Weighted clusters for the spin-1/2 Heisenberg model on the bilayer prismatic pentagonal lattice, J = (1, 1, 1, 1, 1)

Spins 1/2 sit on the infinite bilayer prismatic pentagonal lattice. Its 2D cell has six sites (A1, A2, B1 to B4), and B3(−1,0) is B3 shifted by (−1,0) cells. Each cell's 13 bonds form five symmetry classes:
class 1, J₁ = 1: B1–B3, B1–B3(−1,0), B2–B4, B2–B4(−1,0) (in a layer, making chains)
class 2, J₂ = 1: A1–B2, A1–B4(0,−1), A2–B1, A2–B3(0,−1) (in a layer, making three-site paths)
class 3, J₃ = 1: A1–A1(1,0), A2–A2(1,0) (in a layer, making chains)
class 4, J₄ = 1: B1–B2, B3–B4 (rungs, making dimers)
class 5, J₅ = 1: A1–A2 (rungs, making dimers)
H = Σ J Sᵢ·Sⱼ counts each bond once, with ħ = 1. Bound the ground-state energy per site, e.

Bounds are rounded outwards (lower ones down, upper ones up). Unless stated otherwise, gaps and percentages come from the printed numbers.

Let c₁, c₂, c₃, c₄, c₅ be the means of ⟨S·S⟩ over each class. Then e = (2/3)c₁ + (2/3)c₂ + (1/3)c₃ + (1/3)c₄ + (1/6)c₅. Adding angular momenta shows 2c₁ + c₂ + c₄ ≥ −3/2 on a four-arm star (B1, A2, B2, B3, B3(−1,0)) and 2c₂ + 2c₃ + c₅ ≥ −7/4 on a five-arm star (A1, A2, B2, A1(1,0), A1(−1,0), B4(0,−1)). Multiplying by 1/3 and 1/6 and summing gives e ≥ −0.7917.

Any state bounds e from above. These repeat a unit along the given cell vectors, perhaps with commuting or disjoint gates on top, so that interval arithmetic can evaluate them on the infinite lattice.
optimized unit | repeated by | e ≤
24 unentangled spins | (2,0) (1,−2) | −0.4440
24 spins with 52 commuting gates exp(−iθSᶻSᶻ), one a bond, in local axes | (2,0) (1,−2) | −0.5816
one 16-site and one 8-site cluster | (2,0) (0,2) | −0.5706
one 16-site and one 2-site cluster joined by four 4-site gates | (2,−1) (1,1) | −0.6093

For Anderson's cluster bound, spread one cell's total couplings, 4 for c₁, 4 for c₂, 2 for c₃, 2 for c₄ and 1 for c₅, over the matching terms in a cluster, to make an operator W. Averaged over its symmetry copies, ⟨W⟩ = 6e in the ground state, so e ≥ λ/6 for its lowest eigenvalue λ. The weights can be tuned, and other terms added with weights that cancel over equivalent places, since neither changes that average. These are five of 38 clusters tried with tuned weights, each the best trade-off of bound and simplicity in its size range, except III, picked as a weaker contrast:
I, B1 with its four neighbours and five further sites: B1, B2, A2, A1, B3, B3(−1,0), B1(1,0), B1(−1,0), A2(1,0), A2(−1,0)
II, B1 with its four neighbours and six further sites: B1, B2, A2, A1, B3(0,−1), B3, B3(−1,0), B1(1,0), B1(−1,0), A2(1,0), A2(−1,0)
III, A1 with its five neighbours and six further sites: A1, A2, B2, B4(0,−1), A1(1,0), A1(−1,0), B1, B3(0,−1), B4, B2(0,−1), B4(−1,0), B2(1,−1)
IV, B1 with its four neighbours and eight further sites: B1, B2, A2, A1, B3(0,−1), B3, B3(−1,0), B4, B4(−1,0), B1(1,0), B1(−1,0), A2(1,0), A2(−1,0)
V, a square with eight of its ten neighbours and four further sites: A1, A2, B1, B2, B3, B4, B3(−1,0), B4(−1,0), A1(1,0), A1(−1,0), A2(1,0), A2(−1,0), B1(1,0), B1(−1,0), B2(1,0), B2(−1,0)

The table has certified lower bounds on e, with the number of free weights in brackets. The gap is from a row's best bound to the best trial state's energy, relative to that energy's magnitude, 0.6093.
cluster | sites | bonds by class | equal weights | tuned weights | added pair terms | added four-site terms | gap | seconds
I | 10 | 4+4+2+1+1 | −0.8192 | −0.7507 (3) | −0.7162 (8) | −0.7158 (14) | 17% | 0.3
II | 11 | 4+5+2+1+1 | −0.8128 | −0.7364 (4) | −0.6946 (11) | −0.6926 (27) | 14% | 0.8
III | 12 | 4+4+2+2+1 | −0.8080 | −0.7718 (1) | −0.6985 (4) | −0.6981 (12) | 15% | 0.5
IV | 13 | 6+5+2+3+1 | −0.7848 | −0.7159 (6) | −0.6795 (20) | not run | 12% | 2
V | 16 | 8+6+4+5+3 | −0.7617 | −0.7273 (5) | −0.6990 (13) | not run | 15% | 24
On IV, tuned weights close 39% of the gap from −0.7848 and added pair terms 21%. The 13 sites of IV beat the 16 of V by 0.0195.

Number the sites of IV from 1 to 13. Each row's terms share its weight evenly.
for | terms | equal weight | mean in a ground state of that W | tuned weight
c₁ | 1–6, 1–7 | 4/3 | −0.337 | 2.28
c₁ | 2–8, 2–9 | 4/3 | −0.319 | 0.69
c₁ | 6–10, 7–11 | 4/3 | −0.125 | 1.03
c₂ | 1–3 | 0.8 | −0.209 | 2.08
c₂ | 2–4 | 0.8 | −0.335 | 0.42
c₂ | 3–5 | 0.8 | −0.397 | 0.83
c₂ | 10–12, 11–13 | 1.6 | −0.670 | 0.67
c₃ | 3–12, 3–13 | 2 | −0.201 | 2
c₄ | 1–2 | 2/3 | −0.385 | 1.4
c₄ | 6–8, 7–9 | 4/3 | −0.576 | 0.6
c₅ | 3–4 | 1 | −0.418 | 1
Equal weights let c₂ be −0.670 on 10–12 but −0.209 on the equivalent 1–3. Tuning gives these two terms the weights 0.34 and 2.1, and both means become −0.318 in a mixture of the tuned W's lowest states. For total Sᶻ = 1/2, 3/2, 5/2, 7/2, 9/2, W's lowest levels are −4.2951, −4.2951, −4.2463, −3.4986, −2.6066, and no other sector goes below the least of them. With these rounded weights, interval Cholesky factorization proves W ≥ −4.2952, so e ≥ −0.7159.

That optimum still tells apart operators that the lattice makes equivalent. Added terms equalize the sets (a), (b) and (c) in turn, each the best of up to four tried, using six of the 14 further free weights.
set | added terms | mean just before its turn | weight
(a) | S·S on 3–6, 3–7 | 0.119 | 0.14
(a) | S·S on 4–8, 4–9 | 0.165 | 0.6
(a) | S·S on 6–12, 7–13 | −0.009 | −0.74
(b) | S·S on 1–10, 1–11 | 0.072 | −0.799
(b) | S·S on 6–7 | 0.220 | 0.534
(b) | S·S on 8–9 | 0.236 | 0.265
(c) | S·S on 1–12, 1–13 | 0.047 | −0.103
(c) | S·S on 3–10, 3–11 | 0.034 | −0.414
(c) | S·S on 5–12, 5–13 | 0.204 | 0.517
The eleven earlier weights are now 2.254, 1.659, 0.087, 2.052, 0.898, 0.98, 0.07, 2, 1.986, 0.014, 1. With this rounding, W ≥ −4.0830, so e ≥ −0.6805, a gain of 0.0354. With unrounded weights, the three steps bring 35%, 40% and 25% of the gain. The table's −0.6795 comes from a separate certificate, with all 20 free weights tuned to seven decimals.

The best lower bound is the table's entry for IV with added pair terms, whose certificate isn't printed. So −0.6795 ≤ e ≤ −0.6093, which is 0.1653 to 0.2355 below the unentangled state's −0.4440. Diagonalizing 18 sites with periods (2,−1) (1,1) gives an uncertified −0.6460.
uncertified mean | optimum of cluster IV | best trial state | difference × coefficient in e
c₁ | −0.3071 | −0.2263 | 0.0539
c₂ | −0.2700 | −0.2786 | −0.0057
c₃ | −0.2650 | −0.1313 | 0.0446
c₄ | −0.4170 | −0.4727 | −0.0186
c₅ | −0.4043 | −0.4284 | −0.0040
The last column adds up to 0.0702, which is cluster IV's gap.

Retuning cluster IV, without added terms, at other values of J₂ gives these bounds, beside some of its uncertified means:
J₂ | e ≥ | c₂
0.25 | −0.6109 | −0.09
0.5 | −0.6335 | −0.18
0.75 | −0.6689 | −0.25
1.25 | −0.7741 | −0.38
1.5 | −0.8408 | −0.42
2 | −0.9883 | −0.46
Used as a trial state at another J₂, the original ground state has energy e + ((2/3)c₂)(J₂ − 1), which can't be below that row's bound. Since e ≤ −0.6093, J₂ = 2 gives c₂ ≥ (−0.9883 + 0.6093)/(2/3) ≥ −0.569 and J₂ = 0.25 gives c₂ ≤ (−0.6109 + 0.6093)/(−0.5) ≤ 0.004.